A particle in a wavy disc with the harmonics 1 and 4

A hard wall follows (ρ cos t, ρ sin t), with ρ = 1 + 0.2 cos t + 0.05 cos 4t. Bound the lowest eigenvalue λ of the continuum −∇² inside.

Bounds, including those on the sums u and v, are rounded outwards (lower ones down, upper ones up). Percentages come from the printed bounds.

The area is 1.02125π, so Faber–Krahn gives λ ≥ 5.662. In polar coordinates, these two sums solve −∇²ψ = k²ψ exactly, for k = 2.35 and 2.44:

u = J₀(2.35r) + 0.46 J₁(2.35r) cos θ + 0.04 J₂(2.35r) cos 2θ + 0.84 J₄(2.35r) cos 4θ
v = J₀(2.44r) + 0.54 J₁(2.44r) cos θ + 0.01 J₂(2.44r) cos 2θ − 0.03 J₃(2.44r) cos 3θ + 0.75 J₄(2.44r) cos 4θ

Along the part of the wall that symmetry doesn't repeat, with each term rounded to five decimals and left out if that gives zero:

t | r | u on the wall | v on the wall
0° | 1.250 | −0.23814 + 0.16653 + 0.01938 + 0.10402 = 0.05179 | −0.27653 + 0.17290 + 0.00486 − 0.00954 + 0.10407 = −0.00424
15° | 1.218 | −0.21008 + 0.17260 + 0.01668 + 0.04803 = 0.02723 | −0.25054 + 0.18219 + 0.00421 − 0.00645 + 0.04814 = −0.02245
30° | 1.148 | −0.14169 + 0.17613 + 0.00939 − 0.03981 = 0.00402 | −0.18570 + 0.19135 + 0.00239 − 0.04007 = −0.03203
45° | 1.091 | −0.08008 + 0.15626 − 0.06748 = 0.00870 | −0.12593 + 0.17286 + 0.00524 − 0.06814 = −0.01597
60° | 1.075 | −0.06135 + 0.11281 − 0.00899 − 0.03209 = 0.01038 | −0.10756 + 0.12537 − 0.00231 + 0.00719 − 0.03243 = −0.00974
75° | 1.077 | −0.06338 + 0.05827 − 0.01560 + 0.03226 = 0.01155 | −0.10956 + 0.06473 − 0.00400 + 0.00510 + 0.03260 = −0.01113
90° | 1.050 | −0.03210 − 0.01766 + 0.05932 = 0.00956 | −0.07872 − 0.00454 + 0.06003 = −0.02323
105° | 0.973 | 0.06252 − 0.06455 − 0.01426 + 0.02290 = 0.00661 | 0.01574 − 0.07344 − 0.00370 − 0.00410 + 0.02326 = −0.04224
120° | 0.875 | 0.19156 − 0.13167 − 0.00730 − 0.01577 = 0.03682 | 0.14678 − 0.15239 − 0.00191 − 0.00454 − 0.01608 = −0.02814
135° | 0.809 | 0.28173 − 0.18903 − 0.02374 = 0.06896 | 0.23952 − 0.22083 − 0.00264 − 0.02428 = −0.00823
150° | 0.802 | 0.29099 − 0.23165 + 0.00652 − 0.01151 = 0.05435 | 0.24910 − 0.27084 + 0.00171 − 0.01178 = −0.03181
165° | 0.832 | 0.25004 − 0.25737 + 0.01187 + 0.01315 = 0.01769 | 0.20683 − 0.29973 + 0.00311 + 0.00284 + 0.01344 = −0.07351
180° | 0.850 | 0.22533 − 0.26537 + 0.01409 + 0.02843 = 0.00248 | 0.18142 − 0.30827 + 0.00369 + 0.00423 + 0.02903 = −0.08990

A fine grid with a bound on the second derivative proves u ≥ 0.0024 and v ≤ −0.0042 on the whole wall. As v(0) = 1, a nodal domain of v lies inside, so λ ≤ 2.44² = 5.9536. If u were negative somewhere inside, that nodal domain would have the level 2.35², and so by Faber–Krahn an area of at least 1.047π. The area 1.02125π is too small. So u is positive, and by Barta λ ≥ 2.35² = 5.5225, which falls short of the first bound. Linear programs for the coefficients, which must leave a margin for the gaps in the grid, give:

highest order | lower | upper | gap/upper | time
0 | 3.70 | 9.09 | 59% | 0.3 s
1 | 5.06 | 6.28 | 19% | 0.4 s
2 | 5.15 | 6.28 | 18% | 0.4 s
4 | 5.55 | 5.89 | 5.8% | 0.5 s
7 | 5.695 | 5.751 | 0.97% | 0.8 s
11 | 5.714 | 5.733 | 0.33% | 1.1 s
17 | 5.7213 | 5.7256 | 0.075% | 1.9 s

The best lower bound, 5.7213, beats Faber–Krahn by 1.0%.